Entropy of a four-state model with anisotropic exclusions on the square lattice

Each site of the infinite square lattice is in one of the states a, b, c, d. Neighbours along x may not form the pairs ad, bb, cc, cd or dd, and neighbours along y may not form the pairs aa, bb, bc or bd, in either order. All allowed configurations have weight 1. Bound κ = lim Z^(1/N), where Z sums these weights on a rectangle of N sites with free boundaries. The entropy per site is ln κ.

Bounds are rounded outwards (lower ones down, upper ones up), and the gaps between them come from the printed numbers.

Let λₙ and μₙ be the growth factors of Z per row on an open strip and on a cylinder, with rows of n sites along x. Building Z column by column instead uses a matrix S that is symmetric, because the weights are mirror symmetric. Rayleigh's principle for S, with half of a strip as trial vector, gives κ^(n−m) ≥ λₙ/λₘ for odd m < n, and tr Sⁿ gives κⁿ ≤ μₙ for even n (Calkin–Wilf).

Each growth factor is the top eigenvalue of a transfer matrix T. Rows equivalent under spatial symmetry form one class, as do those joined by a slash, which continue alike. Entry (i, j) sums the weights of all rows of class j that can follow one of class i. Rows that are forbidden, or that nothing can follow, are left out.

Strip of 1, on a, b, c/d: T = [0 1 2; 1 0 0; 1 0 2] has the characteristic factor x³ − 2x² − 3x + 2, so λ₁ ≈ 2.8136.
Strip of 2, on aa, ab, ac, bc/bd: T = [0 0 0 4; 0 1 1 0; 0 1 1 2; 1 0 1 0] has the characteristic factor x³ − 2x² − 6x + 10, so λ₂ ≈ 2.8774. Closing it changes nothing, so μ₂ = λ₂.
Strip of 3, on aaa, aab, aac, aba, abc/abd, aca, acb, bab, bac, bcb/bdb, cac, cbc/cbd/dbd: T = [0 0 0 0 0 0 0 0 0 2 0 4; 0 0 0 0 2 0 1 0 0 0 0 0; 0 0 0 0 2 0 1 0 0 0 0 4; 0 0 0 0 0 0 0 1 2 0 1 0; 0 1 1 0 0 0 0 0 1 0 1 0; 0 0 0 0 0 0 0 1 2 2 1 0; 0 1 1 0 0 0 1 0 0 0 0 0; 0 0 0 1 0 1 0 0 0 0 0 0; 0 0 0 1 2 1 0 0 0 0 0 0; 1 0 0 0 0 1 0 0 0 0 0 0; 0 0 0 1 4 1 0 0 0 0 0 4; 1 0 2 0 0 0 0 0 0 0 1 0] maps (27, 11, 34, 18, 22, 22, 11, 8, 17, 10, 49, 29) to (136, 55, 171, 91, 111, 111, 56, 40, 84, 49, 244, 144), so 49/10 ≤ λ₃ ≤ 56/11. Numerically, λ₃ ≈ 5.0023.
Cylinder of 3, on aab, aac, abc: T = [0 0 2; 0 0 2; 1 1 1] has the characteristic factor x² − x − 4, so μ₃ = (1 + √17)/2 ≈ 2.5616.
Cylinder of 4, on aaaa, aaab, aaac, aabc, abab, abac, abcb/abdb, acac, acbc, bcbc/bcbd/bdbd: T = [0 0 0 0 0 0 0 0 0 8; 0 0 0 0 0 0 2 0 1 0; 0 0 0 0 0 0 2 0 1 4; 0 0 0 2 0 0 0 0 1 0; 0 0 0 0 1 2 0 1 0 0; 0 0 0 0 1 2 2 1 0 0; 0 1 1 0 0 1 0 1 0 0; 0 0 0 0 1 2 4 1 0 4; 0 1 1 2 0 0 0 0 1 0; 1 0 2 0 0 0 0 1 0 0] maps (96, 25, 73, 6, 73, 94, 61, 163, 23, 70) to (560, 145, 425, 35, 424, 546, 355, 948, 133, 405), so 133/23 ≤ μ₄ ≤ 35/6. Numerically, μ₄ ≈ 5.8099.

Each eigenvalue lies between a Rayleigh quotient and the largest ratio (Tv)ᵢ/vᵢ of a positive vector (Collatz–Wielandt), and what follows uses those enclosures unrounded, or the exact values. The table takes the best m, and gives the least gap so far in ln κ over the entropy, Δ ≈ 0.42 per site. The time at n = 5 includes finding μ₅.
n | m | κ ≥ | κ ≤ | gap/Δ | time
2 | 1 | 1.0226 | 1.6963 | 121% | <0.01 s
3 | 1 | 1.3333 | – | 57% | <0.01 s
4 | 3 | 1.3616 | 1.5526 | 31% | <0.01 s
5 | 3 | 1.5054 | – | 7.4% | 0.02 s
6 | 3 | 1.4803 | 1.5329 | 4.3% | 0.08 s
7 | 5 | 1.5163 | – | 2.6% | 0.1 s
8 | 3 | 1.5029 | 1.5291 | 2.0% | 2 s
9 | 7 | 1.5211 | – | 1.2% | 4 s

Parity matters here: λ₃/λ₂ = 1.738 exceeds κ and μ₃^(1/3) = 1.368 is below κ. Strips and cylinders with rows along y give 1.493 ≤ κ ≤ 1.566 up to n = 6.

Altogether 1.5211 ≤ κ ≤ 1.5291, so 0.4194 ≤ ln κ ≤ 0.4247. With activities exp(∓0.2) for state a, μ₈ gives κ ≤ 1.4057 and κ ≤ 1.6677. By convexity, with κ ≥ 1.5211, its share ρ of the sites obeys 0.394 ≤ ρ ≤ 0.461.